O(5) quantum rotors on the triangular bilayer

Each site of the infinite triangular bilayer (one layer directly above the other) has a unit vector n with 5 components, whose squared angular momentum L² has levels l(l + 3). A site has 6 in-plane bonds and 1 interlayer bond.
H = ½ Σ L_i² − (2/3) Σ_in-plane n_i·n_j − (1/6) Σ_interlayer n_i·n_j.
Bound the ground-state energy per site, e.

Bounds are rounded outwards (lower ones down, upper ones up). Gaps come from the printed bounds.

Write the coupling as −(25/12)n·γn, where the matrix γ has 0.16 on in-plane bonds and 0.04 on interlayer bonds. Then −1 ≤ γ ≤ 1, and dropping L² gives e ≥ −25/12. Next give each bond the share |γ_ij| of its ends' kinetic energy. Its ground state is rotation invariant, and there it is |γ_ij| times the pendulum L² − (25/6) cos θ, with cos θ = n_i·n_j, which is tridiagonal on the zonal harmonics C_l, since cos θ C_l = ((l + 3)C_(l+1) + l C_(l−1))/(2l + 3). Its off-diagonal entries are negative, so putting any positive numbers in place of the C_l bounds it by the least ratio of a row's value to its C_l. Successive ratios C_l/C_(l−1) = 0.189, 0.113, 0.0746, 0.058, 1, 1, … give at least −0.7882. The shares add up to ½ per site, so e ≥ −0.395.

Completing a square gives L_i² ≥ div F_i − F_i² for any tangent field F_i. For a matrix B = b(γ), let F_i be the part of (Bn)_i tangent to the sphere, and s = n_i·(Bn)_i. Then L_i² ≥ 4(B_ii − s) + s² − (Bn)_i², and s² − 4s ≥ −4. What is left of H is a quadratic form in unit vectors, which its extreme eigenvalue bounds, so
e ≥ 2 tr b − 2 − ½ max(b² + (25/6)γ),
with the trace taken per site and the maximum over −1 ≤ γ ≤ 1. Closed walks, with steps u = 0.16 and v = 0.04, give tr γ² = 6u² + v² = 0.1552, tr γ³ = 12u³ = 0.049152, tr γ⁴ = 90u⁴ + 36u²v² + v⁴ ≈ 0.0605, tr γ⁵ = 360u⁵ + 120u³v² ≈ 0.0385 and tr γ⁶ = 2040u⁶ + 1350u⁴v² + 90u²v⁴ + v⁶ ≈ 0.0356, while tr γ = 0.
b = 2.338 − 0.891γ has tr b = 2.338 and b² + (25/6)γ = 5.466244 + (263/750000)γ + 0.793881γ² ≤ 6.2605, so e ≥ −0.455.
b = 2.256 − 0.967γ − 0.32γ² has tr b ≈ 2.20634 and b² + (25/6)γ = 5.089536 − (9208/46875)γ − 0.508751γ² + 0.61888γ³ + 0.1024γ⁴ ≤ 5.1057, so e ≥ −0.141.
b = 2.231 − 0.942γ − 0.269γ² − 0.119γ³ has tr b ≈ 2.18340 and b² + (25/6)γ = 4.977361 − (27403/750000)γ − 0.312914γ² − 0.024182γ³ + 0.296557γ⁴ + 0.064022γ⁵ + 0.014161γ⁶ ≤ 4.9785, so e ≥ −0.123.
The spherical model's b = √(25/6 + 0.545 − (25/6)γ) has tr b ≥ 2.1267 by Gauss quadrature, so e ≥ −0.103.

From above, independent rotors with |ψ|² = exp(κ cos θ) have ⟨cos θ⟩ = m(κ) = I_(5/2)(κ)/I_(3/2)(κ) and energy ½κm − (25/12)m². No κ that was tried goes below 0. Let h = (25/6)γn. The Jastrow state |ψ|² = exp(½β Σ n·h) has, by parts, the energy (½β − ½)⟨n·h⟩. Take β = 0.45. Given the neighbours, n·h has the mean |h|m(β|h|). As m(x)/x falls, |h| ≤ 25/6, and ⟨h²⟩ ≥ 97/36 by Griffiths' inequality, ⟨n·h⟩ ≥ (97/150)m(1.875) ≥ 0.2213, and e ≤ −0.060. Let |ψ|² be the distribution of the directions of Gaussian vectors, each component with covariance R = (25/6 + 1.8 − (25/6)γ)^(−1/2). Their correlation ρ ≥ 0.07466 and 0.01691 across bonds gives ⟨n_i·n_j⟩ = (128/(45π))ρ ₂F₁(½, ½; 7/2; ρ²) ≥ 0.06762 and 0.01531. The kinetic energy is ⅛ of the Fisher information under rotations, which forgetting the lengths can't raise. So it is at most (5/2)(R_ii (R⁻¹)_ii − 1) ≤ 0.07333, and e ≤ 0.07333 − 2 × 0.06762 − 1/12 × 0.01531 ≤ −0.063.

The table collects the lower bounds, by the degree of b. Gaps to −0.063 are relative to the best trial state's |e|, 0.063.
method | e ≥ | gap | seconds
single bonds | −0.395 | 527% | –
degree 1 | −0.455 | 622% | 0.005
degree 2 | −0.141 | 124% | 0.009
degree 3 | −0.123 | 95% | 0.009
degree 5 | −0.105 | 67% | 0.01
degree 8 | −0.103 | 63% | 0.04
square root | −0.103 | 63% | 0.2
So −0.103 ≤ e ≤ −0.063. Second-order perturbation theory gives −(3 × 4/9 + 1/2 × 1/36)/20 ≈ −0.067, which isn't excluded. Spin waves give −25/12 + 2 × 1.983 ≈ 1.88, above a trial state.

With the coupling scaled, and the better lower bound's gap relative to the size of the upper bound:
factor | e ≥ (bonds) | e ≥ (square root) | e ≤ | state | gap
1/8 | −0.006775 | −0.001349 | −0.001050 | Jastrow | 28%
1/4 | −0.02700 | −0.00550 | −0.00417 | Jastrow | 32%
1/2 | −0.1065 | −0.0231 | −0.0163 | Jastrow | 42%
2 | −1.317 | −0.560 | −0.309 | Gaussian | 81%
4 | −3.81 | −2.41 | −1.98 | product | 22%
16 | −23.05 | −19.48 | −18.77 | product | 3.8%